Weighted Anderson clusters for a spin-(3/2, 1) Heisenberg strip with two sites, one triangle and one square per cell

Each cell n ∈ ℤ has spins aₙ and bₙ of lengths 3/2 and 1 (ħ = 1), and

H = Σₙ [aₙ·bₙ + aₙ·aₙ₊₁ + aₙ·bₙ₊₁ + bₙ·aₙ₊₂].

Bound the ground-state energy per cell, e, by sharing each coupling among its copies in a finite cluster, equally and then optimally.

Gaps come from the printed, rounded bounds. A tiny safety margin can put a bound just below a level that is a round number.

If the translates of K add up to H, then e is at least K's lowest level. All bounds are verified and rounded outwards. On the consecutive sites b₁, a₂, b₂, a₃, b₃ (written b₁…b₃), equal shares give

K = (1/2) (a₂·b₂ + a₃·b₃) + a₂·a₃ + a₂·b₃ + b₁·a₃.

The lowest sectors of K begin at −6.727 for total spin 0 (7 multiplets), −7.357 for 1 (18), −6.477 for 2 (21) and −4.709 for 3 (17). So e ≥ −7.357.

The lowest multiplet has ⟨a₂·b₂⟩ = −1.69 and ⟨a₃·b₃⟩ = 1.15. To first order, moving part of a positive coupling to a copy with a higher mean raises the level. Optimizing and rounding gives

K = a₃·b₃ + a₂·a₃ + a₂·b₃ + b₁·a₃.

The lowest sectors of K begin at −6.25000 for total spin 0, −6.25000 for 1, −6.25 for 2 and −5.25 for 3. So e ≥ −6.25001. These shares leave b₂ out altogether. This cluster's −6.25 in the table below was confirmed in exact arithmetic.

Matrix-product states of bond dimension χ give e ≤ −4.313 (χ = 2), −4.724 (χ = 4), −4.896 (χ = 8), −5.044 (χ = 16), −5.129 (χ = 32) and −5.153 (χ = 48). For 6 of the 8 clusters tried, picked by their results, the table has the lower bound with equal shares, that level's total spin, and the bound with optimized shares. A gap is the distance to −5.153 as a fraction of |e| ≈ 5.153.

cluster | spins | states | equal shares | total spin | gap | optimized | gap | time
b₁…b₃ | 5 | 432 | −7.357 | 1 | 43% | −6.25 | 21% | 0.03 s
a₁…b₃ | 6 | 1728 | −6.695 | ½ | 30% | −6.082 | 18% | 0.09 s
b₁…b₄ | 7 | 5184 | −6.255 | 3/2 | 21% | −5.665 | 9.9% | 0.3 s
a₁…a₄ | 7 | 6912 | −6.121 | 1 | 19% | −5.756 | 12% | 0.3 s
a₁…b₄ | 8 | 20736 | −5.958 | 0 | 16% | −5.562 | 7.9% | 1 s
b₁…a₅ | 8 | 20736 | −6.046 | 1 | 17% | −5.557 | 7.8% | 1 s

So −5.557 ≤ e ≤ −5.153. The lower bound comes from the row b₁…a₅, whose shares are listed below. On a₁…b₃ optimizing gains 0.613. With the rest kept equal, reweighting aₙ·bₙ alone recovers 85% of the unrounded gain; aₙ·aₙ₊₁ alone, 0.4%; aₙ·bₙ₊₁ alone, 11% (separate gains need not add up).

On b₁…a₅, the rounded shares below, listed from left to right, prove e ≥ −5.557. At the optimum, some state of the lowest level gives all copies of a term one mean. The means are uncertified.

term | copies' means at equal shares | new shares | common mean at the optimum | trial state
aₙ·bₙ | −1.83, −0.20, 0.40 | 0.02, 0.63, 0.35 | −0.750 | −0.726
aₙ·aₙ₊₁ | −1.83, −1.84, −3.02 | 0.5, 0.46, 0.04 | −1.908 | −2.076
aₙ·bₙ₊₁ | −1.39, −1.81 | 0.51, 0.49 | −0.882 | −0.428
bₙ·aₙ₊₂ | −1.92, −1.53, −1.56 | 0.6, 0.14, 0.26 | −2.016 | −1.923

With coupling J on bₙ·aₙ₊₂, the cluster b₁…b₃ has these rounded best shares. The upper bounds use χ ≤ 16.

J | equal-share bound | shares of aₙ·bₙ | e ≥ | e ≤
0.25 | −5.623 | 0, 1 | −4.906 | −3.826
0.5 | −6.183 | 0, 1 | −5.277 | −4.091
1.5 | −8.564 | 0, 1 | −7.5 | −6.030
2 | −9.786 | 0, 1 | −8.75 | −7.132